Casimir bounds for a Heisenberg magnet in a field on an infinite chain of corner-sharing squares

Site i has spin sᵢ and spin vector Sᵢ (ħ = 1). H is the sum of h over all shifts of the site numbers by multiples of 3. Enclose the ground-state energy per cell, e₀, for
  (a) h = S₁·S₂ + S₁·S₃ + S₂·S₄ + S₃·S₄ − 2(S₁ᶻ + S₂ᶻ + S₃ᶻ), with all spins 1
  (b) h = 3S₁·S₂ + 3S₁·S₃ + S₂·S₄ + S₃·S₄ − 5(S₁ᶻ + S₂ᶻ + S₃ᶻ), with all spins 1/2

Bounds are rounded outwards (lower ones down, upper ones up). Percentages come from the rounded numbers as printed.

(a) Giving each term its own lowest eigenvalue, e₀ ≥ −14. Larger blocks can do better, and the addition of angular momenta solves some of them. Translates of a term count as the same term.

If the spins of two groups of sites add up to p ≥ q, the scalar product of their spin vectors is at least −q(p + 1). Two groups of sites whose spins add up to p and q have, at total spin S, a scalar product of at least [S(S+1) − p(p+1) − q(q+1)]/2. When a block's field μ equals one of its allowed values of S, S(S+1)/2 − μS is least there. Allowing single bonds to take shares of the field, write h as the sum of the left sides in
  −S₂ᶻ ≥ −1
  −S₃ᶻ ≥ −1
  S₄·S₂ − (S₂ + S₄)ᶻ ≥ (2 − 2·2)/2 − 1 = −2
  S₄·S₃ − (S₃ + S₄)ᶻ ≥ −2
  S₁·S₂ ≥ −1·2 = −2
  S₁·S₃ ≥ −2
The shared terms add up: −1 − 1 = −2 for S₂ᶻ, S₃ᶻ, S₁ᶻ. So e₀ ≥ −10.

Allowing stars (a site with some of its neighbours), write h as the sum of the left sides in
  (1/2)[S₄·(S₂ + S₅) − 2(S₂ + S₄ + S₅)ᶻ] ≥ (1/2)[(6 − 2 − 6)/2 − 4] = −5/2
  (1/2)[S₄·(S₃ + S₆) − 2(S₃ + S₄ + S₆)ᶻ] ≥ −5/2
  (1/2)S₄·(S₂ + S₃ + S₅ + S₆) ≥ −(1/2)·1·5 = −5/2
Here 1/2 + 1/2 = 1 for S₂·S₄, S₁·S₂, S₃·S₄, S₁·S₃; −(1/2)·2 − (1/2)·2 = −2 for S₁ᶻ; −(1/2)·4 = −2 for S₂ᶻ, S₃ᶻ. So e₀ ≥ −15/2 = −7.5. Allowing bipartite blocks (two groups with every bond between them) gains nothing.

For an upper bound, take the state, repeated every six sites, with
  S₅ + S₈ + S₉ + S₁₂ (spin 4) and S₇ + S₁₀ (spin 2) coupled to spin 2 up, with scalar product −10 and ⟨S₅ᶻ⟩ = ⟨S₈ᶻ⟩ = ⟨S₉ᶻ⟩ = ⟨S₁₂ᶻ⟩ = 5/6, ⟨S₇ᶻ⟩ = ⟨S₁₀ᶻ⟩ = −2/3
In a group of sites at its largest spin p, Sᵢ acts as sᵢ/p times the group's spin, and an inner bond gives sᵢsⱼ. The moments follow from a rule: if spins p and q are coupled to total spin S with Sᶻ = S, the first has the mean z component [S(S+1) + p(p+1) − q(q+1)]/(2S + 2). A bond between separate factors of the state gives ⟨Sᵢᶻ⟩⟨Sⱼᶻ⟩. Two cells give e₀ ≤ [−5/4 − 5/4 − 5/4 − 5/4 + (−2/3)·(5/6) − 5/4 − 5/4 + (5/6)·(−2/3) − 2·2]/2 = −227/36 ≤ −6.3055.

Hence −7.5 ≤ e₀ ≤ −6.3055, a gap of 19% of the trial energy's depth below the spectrum's mean (at 0). A ring of 6 sites gives −7.000 (uncertified).

(b) Term by term, e₀ ≥ −27/2.

Allowing single bonds to take shares of the field, write h as the sum of the left sides in
  4(−S₂ᶻ) ≥ −2
  −S₃ᶻ ≥ −1/2
  S₄·S₂ − (S₂ + S₄)ᶻ ≥ (2 − 2·(3/4))/2 − 1 = −3/4
  S₄·S₃ − (S₃ + S₄)ᶻ ≥ −3/4
  3S₁·S₂ ≥ −3·(1/2)·(3/2) = −9/4
  3[S₁·S₃ − (S₁ + S₃)ᶻ] ≥ 3[(2 − 2·(3/4))/2 − 1] = −9/4
Here −4 − 1 = −5 for S₂ᶻ; −1 − 1 − 3 = −5 for S₃ᶻ, S₁ᶻ. So e₀ ≥ −17/2 = −8.5.

Allowing stars, write h as the sum of the left sides in
  (2/3)[S₄·(S₂ + S₅) − (3/2)(S₂ + S₄ + S₅)ᶻ] ≥ (2/3)[(15/4 − 3/4 − 2)/2 − 9/4] = −7/6
  (2/3)[S₄·(S₃ + S₆) − (3/2)(S₃ + S₄ + S₆)ᶻ] ≥ −7/6
  2[S₁·(S₂ + S₃) − (3/2)(S₁ + S₂ + S₃)ᶻ] ≥ 2[(15/4 − 3/4 − 2)/2 − 9/4] = −7/2
  (1/3)S₄·(S₂ + S₃ + S₅ + S₆) ≥ −(1/3)·(1/2)·3 = −1/2
Here 2/3 + 1/3 = 1 for S₂·S₄, S₃·S₄; 2/3 + 2 + 1/3 = 3 for S₁·S₂, S₁·S₃; −(2/3)·(3/2) − (2/3)·(3/2) − 2·(3/2) = −5 for S₁ᶻ; −(2/3)·3 − 2·(3/2) = −5 for S₂ᶻ, S₃ᶻ. So e₀ ≥ −19/3 ≥ −6.3334.

Allowing bipartite blocks, write h as the sum of the left sides in
  (22/13)[S₁·(S₂ + S₃) − (3/2)(S₁ + S₂ + S₃)ᶻ] ≥ (22/13)[(15/4 − 3/4 − 2)/2 − 9/4] = −77/26
  (4/13)[S₄·(S₂ + S₅ + S₆) − 2(S₂ + S₄ + S₅ + S₆)ᶻ] ≥ (4/13)[(6 − 3/4 − 15/4)/2 − 4] = −1
  (4/13)[S₄·(S₃ + S₅ + S₆) − 2(S₃ + S₄ + S₅ + S₆)ᶻ] ≥ −1
  (1/13)S₄·(S₂ + S₃ + S₅ + S₆) ≥ −(1/13)·(1/2)·3 = −3/26
  (8/13)[(S₁ + S₄)·(S₂ + S₃) − (S₁ + S₂ + S₃ + S₄)ᶻ] ≥ (8/13)[(2 − 2·2)/2 − 1] = −16/13
Here 22/13 + 4/13 + 4/13 + 1/13 + 8/13 = 3 for S₁·S₂, S₁·S₃; −(22/13)·(3/2) − (4/13)·2 − (4/13)·2 − (8/13)·2 = −5 for S₁ᶻ; −(22/13)·(3/2) − (4/13)·4 − (4/13)·2 − 8/13 = −5 for S₂ᶻ; −(22/13)·(3/2) − (4/13)·2 − (4/13)·4 − 8/13 = −5 for S₃ᶻ; 4/13 + 1/13 + 8/13 = 1 for S₂·S₄, S₃·S₄. So e₀ ≥ −82/13 ≥ −6.3077.

For an upper bound, take the state, repeated every six sites, with
  S₁ and S₂ + S₃ (spin 1) coupled to spin 1/2 up, with scalar product −1 and ⟨S₁ᶻ⟩ = −1/6, ⟨S₂ᶻ⟩ = ⟨S₃ᶻ⟩ = 1/3
  S₄ᶻ = S₅ᶻ = S₆ᶻ = 1/2
Two cells give e₀ ≤ [3·(−1/2) + 3·(−1/2) + (1/3)·(1/2) + (1/3)·(1/2) + 3·(1/2)·(1/2) + 3·(1/2)·(1/2) + (1/2)·(−1/6) + (1/2)·(−1/6) − 5·2]/2 = −17/3 ≤ −5.6666.

Hence −6.3077 ≤ e₀ ≤ −5.6666, a gap of 11% of the trial energy's depth below the spectrum's mean (at 0). A ring of 12 sites gives −5.910.